Rydberg blockade on a 30-site patch of the kagome lattice, at detuning Δ = 0

30 atoms sit on a triangular grid of spacing 1 (dots are empty):
 .   .   1   2   3   .   .   4
   .   .   5   .   6   .   7
 .   8   .   9  10  11  12   .
   .  13   .  14   .  15   .
 .  16  17  18  19  20  21   .
  22   .  23   .   .   .   .
24  25  26  27   .   .   .   .
   .  28   .  29   .   .   .
 .  30   .   .   .   .   .   .
A radius of 1.3 blockades 43 pairs. No such pair may be doubly excited. In units of half the Rabi frequency, H = −Σ σˣᵢ − Δk on the allowed configurations, where k counts excited atoms and Δ = 0. Bound the lowest energy E₀.

Bounds, including those on Hψ/ψ, ⟨k⟩ and the cliques' levels, are rounded outwards (lower ones down, upper ones up). Widths come from the printed bounds.

Keeping the blockade only inside the cliques {1,2,5}, {3,6}, {4,7}, {8}, {9,10,14}, {11,12,15}, {13,16,17}, {18,19}, {20,21}, {22,24,25}, {23,26,27}, {28,30}, {29} enlarges the space, which can only lower the energy. Each clique is then a superatom whose drive grows as √size, with lowest level −√3 > −1.733, −√2 > −1.415 and −√1 = −1, so E₀ ≥ −6×1.733 − 5×1.415 − 2×1 = −19.473.

Off-diagonal elements are ≤ 0, so E₀ ≥ min Hψ/ψ for any ψ > 0 (Barta). The N(k) configurations with k excitations leave at most F(k) atoms free to be excited. Take ψ = 0.65ᵏ. Then Hψ/ψ (last column) is lowest for an excited set that leaves the most free:
k | N | F | −k/0.65 − 0.65F ≥
0 | 1 | 30 | −19.5
1 | 30 | 28 | −19.74
2 | 392 | 26 | −19.98
3 | 2940 | 24 | −20.22
4 | 14,043 | 22 | −20.46
5 | 44,817 | 19 | −20.05
6 | 97,537 | 17 | −20.29
7 | 145,120 | 15 | −20.52
8 | 145,772 | 12 | −20.11
9 | 96,114 | 10 | −20.35
10 | 39,683 | 7 | −19.94
11 | 9532 | 5 | −20.18
12 | 1176 | 2 | −19.77
13 | 56 | 0 | −20
So this ψ gives E₀ ≥ −20.52. From above, ψ = 0.6ᵏ weights the rows by N×0.36ᵏ, mostly k = 2 (4.7%), k = 3 (12.6%), k = 4 (21.7%), k = 5 (25.0%), k = 6 (19.6%), k = 7 (10.5%) and k = 8 (3.8%). The unrounded weights give ⟨k⟩ ≥ 4.907, so E₀ ≤ −(2/0.6)⟨k⟩ ≤ −16.35.

Now let ψ be any function of k. Barta gives E₀ ≥ −20.27 if every ratio r(k) = ψ(k+1)/ψ(k) has F(k)r(k) ≤ 20.27 − k/r(k−1). Rounding each down:
  r(0) = 20.27/30 → 0.6756
  r(1) = (20.27 − 1/0.6756)/28 → 0.671
  r(2) = (20.27 − 2/0.671)/26 → 0.6649
  r(3) = (20.27 − 3/0.6649)/24 → 0.6565
  r(4) = (20.27 − 4/0.6565)/22 → 0.6444
  r(5) = (20.27 − 5/0.6444)/19 → 0.6584
  r(6) = (20.27 − 6/0.6584)/17 → 0.6562
  r(7) = (20.27 − 7/0.6562)/15 → 0.6401
  r(8) = (20.27 − 8/0.6401)/12 → 0.6476
  r(9) = (20.27 − 9/0.6476)/10 → 0.6372
  r(10) = (20.27 − 10/0.6372)/7 → 0.6537
  r(11) = (20.27 − 11/0.6537)/5 → 0.6885
  r(12) = (20.27 − 12/0.6885)/2 → 1.4204
and finally 20.27 − 13/1.4204 ≈ 11 ≥ 0. This is a tridiagonal eigenproblem with squared off-diagonals (k+1)F(k) = 30, 56, 78, 96, 110, 114, 119, 120, 108, 100, 77, 60, 26. Rayleigh's upper bound replaces F(k) by its mean (k+1)N(k+1)/N(k), giving 30, 52.3, 67.5, 76.4, 79.8, 78.3, 72.9, 64.3, 53.4, 41.3, 29.1, 17.8, 8.05.

Barta's and Rayleigh's bounds, each optimized separately, with parameters counted after symmetry and widths relative to the 16.7725 that driving provably gains:
  ψ(k), from the two tridiagonal eigenvalues (13 parameters): [−20.2662, −16.3695], 23%
  a factor per excited atom (30 parameters, 4 s): [−18.8315, −16.7244], 13%
  eigenvector (all 597,213 configurations, 4 s): [−16.7726, −16.7725]

Eigenvectors also give E₀ ≥ −15.5036 at Δ = −0.25 and −18.1898 at 0.25. By concavity in Δ, the ground state's ⟨k⟩ lies between 4(16.7725 − 15.5036) = 5.0756 and 4(18.1898 − 16.7725) = 5.6692.